Bounds on the spin states of ions of spin 1 and 3/2 bridged by a radical ligand

The cluster has six orbitals and six electrons, with model parameters in eV:
- ion A: orbitals d₁ and d₂ at ε = −6.9; U = 5, J = 0.8
- ligand L: orbital π at ε = −0.5; U = 3
- ion B: orbitals d₁, d₂ and d₃ at ε = −10.3; U = 5, J = 0.8
Each atom has Σ εᵢnᵢ + U Σ nᵢ↑nᵢ↓, plus Kanamori's (U − 5J/2)nᵢnⱼ − 2J Sᵢ·Sⱼ + J(c†ᵢ↑c†ᵢ↓cⱼ↓cⱼ↑ + h.c.) for each pair of its orbitals. The hopping −t Σσ (c†ᵢσ cⱼσ + h.c.) has t = 0.3 for A(d₁)–L(π), B(d₁)–L(π) and A(d₁)–B(d₁).

E(S) is this finite model's lowest energy with total spin S, measured from −34.8 eV, the rounded minimum without hopping. Which spin is lowest, and how much of the Hilbert space does a proof need?

Bounds are rounded outwards (lower ones down, upper ones up, after a tiny safety margin that can shift even round values). Unless stated otherwise, differences and percentages come from the printed numbers.

Write n(s) for an atom with n electrons and spin s. The atomic multiplets used below are
- A: 1(1/2) at −6.9; 2(1) at −11.2; 2(0) at −9.6; 3(1/2) at −9.7
- L: 0(0) at 0; 1(1/2) at −0.5; 2(0) at 2
- B: 2(1) at −18; 2(0) at −16.4; 3(3/2) at −23.1; 3(1/2) at −20.7; 4(1) at −21.6; 4(0) at −20

Sort the states of spin S into classes by the multiplet on each atom. If a state's parts have lengths xₖ, then ⟨H⟩ ≥ Σ fₖxₖ² − 2Σ τₖₗxₖxₗ, where fₖ is class k's atomic energy and τₖₗ, for l < k, is the norm of the hopping between two classes. So this comparison matrix's lowest eigenvalue bounds E(S) from below. H also conserves the parity of the electron count in each of {A(d₁), L(π), B(d₁)}, A(d₂), B(d₂) and B(d₃), so each parity sector can have its own matrix, and E(S) is at least the least of their bounds. Numerically a lowest state lies in (odd, odd, odd, odd) for S = 0 and 2. There the matrix has 13 classes for S = 0 and nine classes for S = 2.

class | A L B | f | τ to earlier rows, S = 0 | τ to earlier rows, S = 2 | x² at the bound, S = 2 | true weight
1 | 2(1) 1(1/2) 3(3/2) | 0 | – | – | 0.913 | 0.932
2 | 2(0) 1(1/2) 3(3/2) | 1.6 | no such state | – | 0.002 | 0.0009
3 | 2(1) 0(0) 4(1) | 2 | 0.346 to 1 | 0.346 to 1 | 0.035 | 0.029
4 | 3(1/2) 0(0) 3(3/2) | 2 | no such state | 0.367 to 1, 0.212 to 2, 0.300 to 3 | 0.038 | 0.034
5 | 2(1) 1(1/2) 3(1/2) | 2.4 | 0.245 to 3 | 0.245 to 3 | 0.001 | 0.0004
6 | 2(0) 1(1/2) 3(1/2) | 4 | – | no such state | – | –
7 | 3(1/2) 0(0) 3(1/2) | 4.4 | 0.300 to 3, 0.367 to 5, 0.212 to 6 | no such state | – | –
8 | 2(0) 0(0) 4(0) | 5.2 | 0.424 to 6, 0.300 to 7 | no such state | – | –
9 | 1(1/2) 1(1/2) 4(1) | 5.8 | 0.346 to 1, 0.300 to 3, 0.122 to 5, 0.212 to 6 | 0.274 to 1, 0.212 to 2, 0.300 to 3, 0.245 to 5 | 0.003 | 0.0003
10 | 3(1/2) 1(1/2) 2(1) | 6.6 | 0.346 to 1, 0.122 to 5, 0.212 to 6, 0.300 to 7 | 0.274 to 1, 0.212 to 2, 0.300 to 4, 0.245 to 5 | 0.003 | 0.00002
11 | 1(1/2) 2(0) 3(3/2) | 6.8 | no such state | 0.367 to 1, 0.212 to 2, 0.300 to 9 | 0.003 | 0.002
12 | 1(1/2) 1(1/2) 4(0) | 7.4 | 0.367 to 5, 0.212 to 6, 0.300 to 8 | no such state | – | –
13 | 2(1) 2(0) 2(1) | 7.6 | 0.346 to 1, 0.245 to 5, 0.300 to 10 | 0.346 to 1, 0.245 to 5, 0.300 to 10, 0.300 to 11 | 0.002 | 0.001
14 | 3(1/2) 1(1/2) 2(0) | 8.2 | 0.367 to 5, 0.212 to 6, 0.300 to 7 | no such state | – | –
15 | 1(1/2) 2(0) 3(1/2) | 9.2 | 0.367 to 5, 0.212 to 6, 0.300 to 9, 0.300 to 12, 0.300 to 13 | no such state | – | –
16 | 2(0) 2(0) 2(0) | 10.8 | 0.424 to 6, 0.300 to 14, 0.300 to 15 | no such state | – | –

With their entries unrounded, the matrices' lowest eigenvalues are at least −0.1219 and −0.2133. Next, keep all states below a cut in f. Alone they give an upper bound. Keeping their coupling to the rest, whose own block is replaced by floors from its comparison matrix, gives a lower bound. For S = 2 the cuts keep 2, 14, 24 and 35 of 35 states. The last row is a verified diagonalization, and the others took 0.8 s in all.

method | E(0) | E(1) | E(2) | E(3)
classes by charge alone | ≥ −0.2653 | ≥ −0.3359 | ≥ −0.3088 | ≥ −0.0001
classes by multiplet | ≥ −0.1252 | ≥ −0.2335 | ≥ −0.2163 | ≥ −0.0001
classes by multiplet and parity | ≥ −0.1219 | ≥ −0.2248 | ≥ −0.2133 | ≥ −0.0001
cut at 1 eV | [−0.122, 0.001] | [−0.225, 0.001] | [−0.214, 0.001] | [−0.0001, 0.0001]
cut at 3 eV | [−0.1218, −0.0589] | [−0.1888, −0.0948] | [−0.1540, −0.1212] | [−0.0001, 0.0001]
cut at 6 eV | [−0.1087, −0.0740] | [−0.1427, −0.1072] | [−0.1536, −0.1223] | [−0.0001, 0.0001]
cut at 10 eV | [−0.1087, −0.1086] | [−0.1410, −0.1409] | [−0.1507, −0.1506] | [−0.0001, 0.0001]
all states | [−0.10867, −0.10866] | [−0.14091, −0.14090] | [−0.15069, −0.15068] | [−0.00001, 0.00001]

For S = 2 the multiplet bound in the sector shown misses the last row's upper end by 0.06262 eV, or 42% of |E(2)|, which measures the gain from hopping. Making the true state's couplings between classes all negative accounts for 7% of the unrounded slack; that part is interference around loops of classes. The ground state is a quintet, and the triplet is 9.77 to 9.79 meV higher. Given its upper bound, the rows down to the cut at 6 eV already exclude the other spins shown. Comparing the bounds by multiplet and parity with each other would wrongly favour S = 1.

With every hopping scaled, the bound by multiplet and parity and a numerical eigenvector give these brackets.

factor | E(0) | E(1) | E(2) | E(3) | width/|E(2)|
0.25 | [−0.00729, −0.00708] | [−0.0131, −0.0088] | [−0.0123, −0.0089] | [−0.00001, 0.00001] | 38%
0.5 | [−0.0296, −0.0279] | [−0.054, −0.035] | [−0.051, −0.036] | [−0.00001, 0.00001] | 42%
1.5 | [−0.282, −0.236] | [−0.521, −0.310] | [−0.488, −0.340] | [−0.00001, 0.00001] | 44%
2 | [−0.515, −0.407] | [−0.938, −0.536] | [−0.854, −0.592] | [−0.00001, 0.00001] | 44%